Testing whether energies add for a quadratic-plus-quartic potential in two dimensions

(a) A particle in two dimensions has H = −∇² + V with V = 2r⁴ − r²/4 (ħ²/2m = 1). E₀ is its lowest energy. The ground state has no node, so work among radial states. Here ∇²ψ = ψ″ + ψ′/r, with weight r. Let e₁ and e₂ be the corresponding energies with V replaced by V₁ = r⁴ − r²/4 and by V₂ = r⁴. Prove or refute the claim E₀ ≥ e₁ + e₂.
(b) A particle in two dimensions has H = −∇² + V with V = 2r⁴ − r²/4 (ħ²/2m = 1). E₀ is its lowest energy with angular momentum ℓ = 1. Writing ψ = re^(iθ)f(r) makes f a radial function in 4 dimensions, with ∇²f = f″ + 3f′/r and weight r³. Let e₁ and e₂ be the corresponding energies with V replaced by V₁ = r⁴ − r²/4 and by V₂ = r⁴. Prove or refute the claim E₀ ≥ e₁ + e₂.
(c) A particle in two dimensions has H = −∇² + V with V = 2r⁴ − r²/4 (ħ²/2m = 1). E₀ is its lowest energy with angular momentum ℓ = 2. Writing ψ = r²e^(2iθ)f(r) makes f a radial function in 6 dimensions, with ∇²f = f″ + 5f′/r and weight r⁵. Let e₁ and e₂ be the corresponding energies with V replaced by V₁ = r⁴ − r²/4 and by V₂ = r⁴. Prove or refute the claim E₀ ≥ e₁ + e₂.

Bounds are rounded outwards (lower ones down, upper ones up). Percentages and bounds on e₁ + e₂ come from the rounded numbers as printed.

(a) Adding the two Hamiltonians counts the kinetic energy twice, so the claim is not automatic. For real W(r), integrating ‖ψ′ + Wψ‖² by parts gives H = A†A + U, with A = d/dr + W and U = V + div W − W², where div W = W′ + W/r (it is enough to treat ψ that vanish near r = 0). As A†A ≥ 0, H ≥ inf U, and a number lies under U if the difference can be written with no negative term.

For V₁. With W = ar, U = r⁴ − (a² + 1/4)r² + 2a, and inf U is largest near a = 1.19. For W = r,
  div W = 2 and W² = r²
  U = r⁴ − 5r²/4 + 2
  U − 8/5 = r⁴ − 5r²/4 + 2/5 = (r² − 5/8)² + 3/320 ≥ 0
so e₁ ≥ 8/5 = 1.6.

For V₂. With W = ar, U = r⁴ − a²r² + 2a, and inf U is largest near a = 1.26. For W = 4r/3,
  div W = 8/3 and W² = 16r²/9
  U = r⁴ − 16r²/9 + 8/3
  U − 15/8 = r⁴ − 16r²/9 + 19/24 = (r² − 8/9)² + 1/648 ≥ 0
so e₂ ≥ 15/8 > 1.87.

For V. The state ψ = e^(−ar²/2) has ⟨rⁿ⁺²⟩/⟨rⁿ⟩ = (n + 2)/(2a), and kinetic energy a. So ⟨H⟩ = a + 4/a² − 1/(4a), which has a minimum near a = 1.96, and a = 2 gives E₀ ≤ 2 + 1 − 1/8 = 23/8 < 2.88.

So E₀ ≤ 2.88 < 3.47 ≤ e₁ + e₂, and the claim is false. Numerically (uncertified) e₁ ≈ 2.179, e₂ ≈ 2.345 and E₀ ≈ 2.823, so the sum is off by 60% of the zero-point energy (2.83).

(b) For real W(r), integrating ‖f′ + Wf‖² by parts gives H = A†A + U, with A = d/dr + W and U = V + div W − W², where div W = W′ + 3W/r (it is enough to treat f that vanish near r = 0).

For V₁. With W = ar, U = r⁴ − (a² + 1/4)r² + 4a, and inf U is largest near a = 1.53. For W = 3r/2,
  div W = 6 and W² = 9r²/4
  U = r⁴ − 5r²/2 + 6
  U − 22/5 = r⁴ − 5r²/2 + 8/5 = (r² − 5/4)² + 3/80 ≥ 0
so e₁ ≥ 22/5 = 4.4.

For V₂. With W = ar, U = r⁴ − a²r² + 4a, and inf U is largest near a = 1.59. For W = 3r/2,
  div W = 6 and W² = 9r²/4
  U = r⁴ − 9r²/4 + 6
  U − 303/64 = r⁴ − 9r²/4 + 81/64 = (r² − 9/8)² ≥ 0
so e₂ ≥ 303/64 > 4.73.

For V. The state f = e^(−ar²/2) has ⟨rⁿ⁺²⟩/⟨rⁿ⟩ = (n + 4)/(2a), and kinetic energy 2a. So ⟨H⟩ = 2a + 12/a² − 1/(2a), which has a minimum near a = 2.25, and a = 5/2 gives E₀ ≤ 5 + 48/25 − 1/5 = 168/25 = 6.72.

So E₀ ≤ 6.72 < 9.13 ≤ e₁ + e₂, and the claim is false. Numerically (uncertified) e₁ ≈ 5.109, e₂ ≈ 5.394 and E₀ ≈ 6.571, so the sum is off by 60% of the height above the bottom of the well (6.58).

(c) For real W(r), integrating ‖f′ + Wf‖² by parts gives H = A†A + U, with A = d/dr + W and U = V + div W − W², where div W = W′ + 5W/r (it is enough to treat f that vanish near r = 0).

For V₁. With W = ar, U = r⁴ − (a² + 1/4)r² + 6a, and inf U is largest near a = 1.77. For W = 2r,
  div W = 12 and W² = 4r²
  U = r⁴ − 17r²/4 + 12
  U − 479/64 = r⁴ − 17r²/4 + 289/64 = (r² − 17/8)² ≥ 0
so e₁ ≥ 479/64 > 7.48.

For V₂. With W = ar, U = r⁴ − a²r² + 6a, and inf U is largest near a = 1.82. For W = 2r,
  div W = 12 and W² = 4r²
  U = r⁴ − 4r² + 12
  U − 8 = r⁴ − 4r² + 4 = (r² − 2)² ≥ 0
so e₂ ≥ 8.

For V. The state f = e^(−ar²/2) has ⟨rⁿ⁺²⟩/⟨rⁿ⟩ = (n + 6)/(2a), and kinetic energy 3a. So ⟨H⟩ = 3a + 24/a² − 3/(4a), which has a minimum near a = 2.49, and a = 5/2 gives E₀ ≤ 15/2 + 96/25 − 3/10 = 276/25 = 11.04.

So E₀ ≤ 11.04 < 15.48 ≤ e₁ + e₂, and the claim is false. Numerically (uncertified) e₁ ≈ 8.542, e₂ ≈ 8.928 and E₀ ≈ 10.944, so the sum is off by 59% of the height above the bottom of the well (11.0).